Temple's inequality by Wick ordering in two dimensions

(a) A particle in two dimensions has H = −∇² + V with V = x⁴/10 + x³y/10 + 2y⁴ + 4x² − xy/2 + y² (ħ²/2m = 1). E₀ is its lowest energy. Enclose E₀ from the mean and variance of H in a Gaussian.
(b) As in (a), with V = x⁴/2 + x³y/10 + 2y⁴ + 4x² − xy/2 + y².
(c) As in (a), with V = 2x⁴ + x³y/10 + 2y⁴ + 4x² − xy/2 + y².

Bounds are rounded outwards (lower ones down, upper ones up), and energy variances are rounded up. Gaps and percentages come from the rounded numbers as printed.

(a) The ground state is unchanged by every reversal of coordinates that keeps V; let E₁ be the next such level. With V₀ = 4x² + 4y²,
  V − V₀ = (1/10)(x² + xy/2 − 5y²/2)² + (11/8)(xy/11 + y² − 12/11)² + (51/110)(xy − 25/102)² − 679/408
V₀'s first such excited state is the one that grows as x² times its Gaussian, at 2 + 2 + 4 + 4 = 12, so E₁ ≥ 12 − 679/408 > 103/10 = ρ. If E₁ ≥ ρ, then (H − E₀)(H − ρ) ≥ 0, so a state of mean energy η < ρ and variance σ² gives Temple's bounds η − σ²/(ρ − η) ≤ E₀ ≤ η.

If a Gaussian φ² gives x the variance α, the Wick powers :x²: = x² − α, :x³: = x³ − 3αx and :x⁴: = x⁴ − 6αx² + 3α² are orthogonal, with ⟨(:xⁿ:)²⟩ = n!αⁿ. Mixed powers are their products. In them, the constant term of Hφ/φ is η and the rest gives σ².

Take φ = e^(−x² − y²), with variances (1/4, 1/4). Then
  Hφ/φ = x⁴/10 + x³y/10 + 2y⁴ − xy/2 − 3y² + 4
    = (1/10):x⁴: + (1/10):x³y: + 2:y⁴: + (3/20):x²: − (17/40):xy: + 583/160
  σ² = (1/10)²(3/32) + (1/10)²(3/128) + 2²(3/32) + (3/20)²(1/8) + (17/40)²(1/16) ≤ 0.391
with 96% of that from :y⁴:. So η = 583/160 and E₀ ≥ 583/160 − 0.391/(103/10 − 583/160) > 3.585.

So 3.585 ≤ E₀ ≤ 3.644, a gap of 1.6% of the zero-point energy. Numerically (uncertified) E₀ ≈ 3.6244. On the same scale the lower bound misses it by 1.1%, and the upper by 0.54%.

(b) With V₀ = 4x² + 4y²,
  V − V₀ = (1/2)(x² + xy/10 − y²)² + (3/2)(xy/30 + y² − 1)² + (149/150)(xy − 30/149)² − 459/298
V₀'s first such excited state is the one that grows as x² times its Gaussian, at 2 + 2 + 4 + 4 = 12, so E₁ ≥ 12 − 459/298 > 52/5 = ρ.

Take φ = e^(−x² − y²), with variances (1/4, 1/4). Then
  Hφ/φ = x⁴/2 + x³y/10 + 2y⁴ − xy/2 − 3y² + 4
    = (1/2):x⁴: + (1/10):x³y: + 2:y⁴: + (3/4):x²: − (17/40):xy: + 119/32
  σ² = (1/2)²(3/32) + (1/10)²(3/128) + 2²(3/32) + (3/4)²(1/8) + (17/40)²(1/16) ≤ 0.481
with 78% of that from :y⁴:. So η = 119/32 and E₀ ≥ 119/32 − 0.481/(52/5 − 119/32) > 3.646.

So 3.646 ≤ E₀ ≤ 3.719, a gap of 2.0% of the zero-point energy. Numerically (uncertified) E₀ ≈ 3.6916. On the same scale the lower bound misses it by 1.2%, and the upper by 0.74%.

(c) With V₀ = 4x² + 4y²,
  V − V₀ = 2(x² + xy/40 − y²/4)² + (15/8)(xy/150 + y² − 4/5)² + (749/750)(xy − 180/749)² − 942/749
V₀'s first such excited state is the one that grows as x² times its Gaussian, at 2 + 2 + 4 + 4 = 12, so E₁ ≥ 12 − 942/749 > 107/10 = ρ.

Take φ = e^(−3x²/2 − y²), with variances (1/6, 1/4). Then
  Hφ/φ = 2x⁴ + x³y/10 + 2y⁴ − 5x² − xy/2 − 3y² + 5
    = 2:x⁴: + (1/10):x³y: + 2:y⁴: − 3:x²: − (9/20):xy: + 95/24
  σ² = 2²(1/54) + (1/10)²(1/144) + 2²(3/32) + 3²(1/18) + (9/20)²(1/24) ≤ 0.958
with 52% of that from :x²:. So η = 95/24 and E₀ ≥ 95/24 − 0.958/(107/10 − 95/24) > 3.816.

Take φ = e^(−5x²/4 − y²), with variances (1/5, 1/4). Then
  Hφ/φ = 2x⁴ + x³y/10 + 2y⁴ − 9x²/4 − xy/2 − 3y² + 9/2
    = 2:x⁴: + (1/10):x³y: + 2:y⁴: + (3/20):x²: − (11/25):xy: + 783/200
  σ² = 2²(24/625) + (1/10)²(3/250) + 2²(3/32) + (3/20)²(2/25) + (11/25)²(1/20) ≤ 0.541
with 69% of that from :y⁴:. So η = 783/200 and E₀ ≥ 783/200 − 0.541/(107/10 − 783/200) > 3.835.

So 3.835 ≤ E₀ ≤ 3.915, a gap of 2.1% of the zero-point energy. Numerically (uncertified) E₀ ≈ 3.8902. On the same scale the lower bounds 3.816 and 3.835 miss it by 1.9% and 1.4%, and the upper bounds 3.959 and 3.915 by 1.8% and 0.64%.